Temple's inequality by Wick ordering in two dimensions

(a) A particle in two dimensions has H = −∇² + V with V = x⁴/4 + x²y²/10 + y⁴/10 + 4x² + y² (ħ²/2m = 1). E₀ is its lowest energy. Enclose E₀ from the mean and variance of H in a Gaussian.
(b) As in (a), with V = x⁴/4 + x²y²/10 + y⁴/2 + 4x² + y².
(c) As in (a), with V = x⁴/4 + x²y²/10 + y⁴ + 4x² + y².

Bounds are rounded outwards (lower ones down, upper ones up), and energy variances are rounded up. Gaps and percentages come from the rounded numbers as printed.

(a) The ground state is unchanged by every reversal of coordinates that keeps V; let E₁ be the next such level. With V₀ = 4x² + 16y²/9,
  V − V₀ = (1/4)(x² + y²/5)² + (9/100)(y² − 350/81)² − 1225/729
V₀'s first such excited state is the one that grows as y² times its Gaussian, at 2 + 4/3 + 8/3 + 8/3 = 26/3, so E₁ ≥ 26/3 − 1225/729 > 69/10 = ρ. If E₁ ≥ ρ, then (H − E₀)(H − ρ) ≥ 0, so a state of mean energy η < ρ and variance σ² gives Temple's bounds η − σ²/(ρ − η) ≤ E₀ ≤ η.

If a Gaussian φ² gives x the variance α, the Wick powers :x²: = x² − α, :x³: = x³ − 3αx and :x⁴: = x⁴ − 6αx² + 3α² are orthogonal, with ⟨(:xⁿ:)²⟩ = n!αⁿ. Mixed powers are their products. In them, the constant term of Hφ/φ is η and the rest gives σ².

Take φ = e^(−21x²/20 − 7y²/12), with variances (5/21, 3/7). Then
  Hφ/φ = x⁴/4 + x²y²/10 + y⁴/10 − 41x²/100 − 13y²/36 + 49/15
    = (1/4):x⁴: + (1/10):x²y²: + (1/10):y⁴: − (1/100):x²: − (101/1260):y²: + 9179/2940
  σ² = (1/4)²(5000/64827) + (1/10)²(100/2401) + (1/10)²(1944/2401) + (1/100)²(50/441) + (101/1260)²(18/49) ≤ 0.0158
with 51% of that from :y⁴:. So η = 9179/2940 and E₀ ≥ 9179/2940 − 0.0158/(69/10 − 9179/2940) > 3.1179.

So 3.1179 ≤ E₀ ≤ 3.1222, a gap of 0.14% of the zero-point energy. Numerically (uncertified) E₀ ≈ 3.12045. On the same scale the lower bound misses it by 0.082%, and the upper by 0.056%.

(b) With V₀ = 4x² + 9y²/4,
  V − V₀ = (1/4)(x² + y²/5)² + (49/100)(y² − 125/98)² − 625/784
V₀'s first such excited state is the one that grows as y² times its Gaussian, at 2 + 3/2 + 3 + 3 = 19/2, so E₁ ≥ 19/2 − 625/784 > 87/10 = ρ.

Take φ = e^(−x² − 3y²/4), with variances (1/4, 1/3). Then
  Hφ/φ = x⁴/4 + x²y²/10 + y⁴/2 − 5y²/4 + 7/2
    = (1/4):x⁴: + (1/10):x²y²: + (1/2):y⁴: + (49/120):x²: − (9/40):y²: + 3173/960
  σ² = (1/4)²(3/32) + (1/10)²(1/36) + (1/2)²(8/27) + (49/120)²(1/8) + (9/40)²(2/9) ≤ 0.113
with 66% of that from :y⁴:. So η = 3173/960 and E₀ ≥ 3173/960 − 0.113/(87/10 − 3173/960) > 3.2842.

So 3.2842 ≤ E₀ ≤ 3.3053, a gap of 0.64% of the zero-point energy. Numerically (uncertified) E₀ ≈ 3.29489. On the same scale the lower bound misses it by 0.32%, and the upper by 0.32%.

(c) With V₀ = 4x² + 4y²,
  V − V₀ = (1/4)(x² + y²/5)² + (99/100)(y² − 50/33)² − 25/11
V₀'s first such excited state is the one that grows as x² times its Gaussian, at 2 + 2 + 4 + 4 = 12, so E₁ ≥ 12 − 25/11 > 97/10 = ρ.

Take φ = e^(−x² − y²), with variances (1/4, 1/4). Then
  Hφ/φ = x⁴/4 + x²y²/10 + y⁴ − 3y² + 4
    = (1/4):x⁴: + (1/10):x²y²: + :y⁴: + (2/5):x²: − (59/40):y²: + 1117/320
  σ² = (1/4)²(3/32) + (1/10)²(1/64) + (3/32) + (2/5)²(1/8) + (59/40)²(1/8) ≤ 0.392
with 69% of that from :y²:. So η = 1117/320 and E₀ ≥ 1117/320 − 0.392/(97/10 − 1117/320) > 3.427.

Take φ = e^(−x² − 9y²/10), with variances (1/4, 5/18). Then
  Hφ/φ = x⁴/4 + x²y²/10 + y⁴ − 56y²/25 + 19/5
    = (1/4):x⁴: + (1/10):x²y²: + :y⁴: + (29/72):x²: − (329/600):y²: + 29921/8640
  σ² = (1/4)²(3/32) + (1/10)²(25/1296) + (625/4374) + (29/72)²(1/8) + (329/600)²(25/162) ≤ 0.216
with 66% of that from :y⁴:. So η = 29921/8640 and E₀ ≥ 29921/8640 − 0.216/(97/10 − 29921/8640) > 3.428.

So 3.428 ≤ E₀ ≤ 3.464, a gap of 1.0% of the zero-point energy. Numerically (uncertified) E₀ ≈ 3.4442. On the same scale the lower bounds 3.427 and 3.428 miss it by 0.50% and 0.47%, and the upper bounds 3.491 and 3.464 by 1.4% and 0.57%.